Bazley's bounds for two electrons in a three-dimensional trap, with truncated Coulomb repulsion

Two electrons in ℝ³ have H = ½(p₁² + p₂² + r₁² + r₂²) + V in oscillator units, with V = 2/(1 + r) at distance r. E is the lowest level with relative angular momentum 4 (a singlet) and an unexcited centre of mass.

Bounds are rounded outwards (lower ones down, upper ones up). Gaps come from the printed numbers.

Write the state as f(r) times the free r⁴ exp(−r²/4). On f, H = 7 + K + V, and means ⟨…⟩ have the weight r¹⁰ exp(−r²/2). Here Krᵏ = k rᵏ − k(k + 9) rᵏ⁻², so Kr² = −22 + 2r² and Kr⁴ = −52r² + 4r⁴. ⟨Krᵏ⟩ = 0 and ⟨r⟩ = μ = (256/63)√(2/π) ≈ 3.242198 give ⟨r²⟩ = 11, ⟨r³⟩ = 12μ, ⟨r⁴⟩ = 143, ⟨r⁵⟩ = 168μ, ⟨r⁶⟩ = 2145, ⟨r⁷⟩ = 2688μ, ⟨r⁸⟩ = 36465 and ⟨r⁹⟩ = 48384μ.

K has eigenfunctions f₀ = 1, f₁ = 1 − (1/11)r² and f₂ = 1 − (2/11)r² + (1/143)r⁴, at 0, 2 and 4, and ⟨f₁²⟩ = ⟨1 − (2/11)r² + (1/121)r⁴⟩ = 1 − 2 + 13/11 = 2/11 and ⟨f₂²⟩ = ⟨1 − (4/11)r² + (74/1573)r⁴ − (4/1573)r⁶ + (1/20449)r⁸⟩ = 1 − 4 + 74/11 − 60/11 + 255/143 = 8/143. If P projects on the first n, Schwarz's inequality gives Bazley's V ≥ P(PV⁻¹P)⁻¹P. K plus this smaller operator is an n × n matrix with all other levels untouched, so its levels are lower bounds. V⁻¹ = (1 + r)/2 needs
⟨f₀|1 + r|f₀⟩ = ⟨1 + r⟩ = 1 + μ
⟨f₀|1 + r|f₁⟩ = ⟨1 + r − (1/11)r² − (1/11)r³⟩ = 1 + μ − 1 − (12/11)μ = −(1/11)μ
⟨f₁|1 + r|f₁⟩ = ⟨1 + r − (2/11)r² − (2/11)r³ + (1/121)r⁴ + (1/121)r⁵⟩ = 2/11 + (25/121)μ
⟨f₀|1 + r|f₂⟩ = ⟨1 + r − (2/11)r² − (2/11)r³ + (1/143)r⁴ + (1/143)r⁵⟩ = −(1/143)μ
⟨f₁|1 + r|f₂⟩ = ⟨1 + r − (3/11)r² − (3/11)r³ + (37/1573)r⁴ + (37/1573)r⁵ − (1/1573)r⁶ − (1/1573)r⁷⟩ = −(47/1573)μ
⟨f₂|1 + r|f₂⟩ = ⟨1 + r − (4/11)r² − (4/11)r³ + (74/1573)r⁴ + (74/1573)r⁵ − (4/1573)r⁶ − (4/1573)r⁷ + (1/20449)r⁸ + (1/20449)r⁹⟩ = 8/143 + (131/1859)μ.
Normalized, V⁻¹ ≈ [[2.121, −0.3456, −0.04793], [−0.3456, 2.342, −0.4803], [−0.04793, −0.4803, 2.542]], which is inverted before rounding.
n = 1 gives the level 2/(1 + μ) ≈ 0.471 < 2, so E − 7 ≥ 0.471.
For n = 2, inverting and adding K gives [[0.483, 0.071], [0.071, 2.437]], with lowest eigenvalue 1.46 − √(0.977² + 0.071²) ≈ 0.480 < 4, so E − 7 ≥ 0.480.
For n = 3, inverting and adding K gives [[0.4844, 0.0763, 0.0236], [0.0763, 2.4562, 0.0876], [0.0236, 0.0876, 4.4104]], with lowest eigenvalue 0.481 < 6, so E − 7 ≥ 0.481.

Rayleigh–Ritz in the same functions gives upper bounds. Here are the bounds on E − 7, with gaps relative to V's shift of this level, about 0.482.
n | lower | upper | gap
1 | 0.471 | 0.485 | 2.9%
2 | 0.4804 | 0.4818 | 0.29%
4 | 0.481544 | 0.481628 | 0.017%
8 | 0.4816187 | 0.4816220 | 0.00068%
16 | 0.481621795 | 0.481621878 | 1.7×10⁻⁵%
32 | 0.4816218742 | 0.4816218758 | 3.3×10⁻⁷%
Altogether 7.4816218742 ≤ E ≤ 7.4816218758.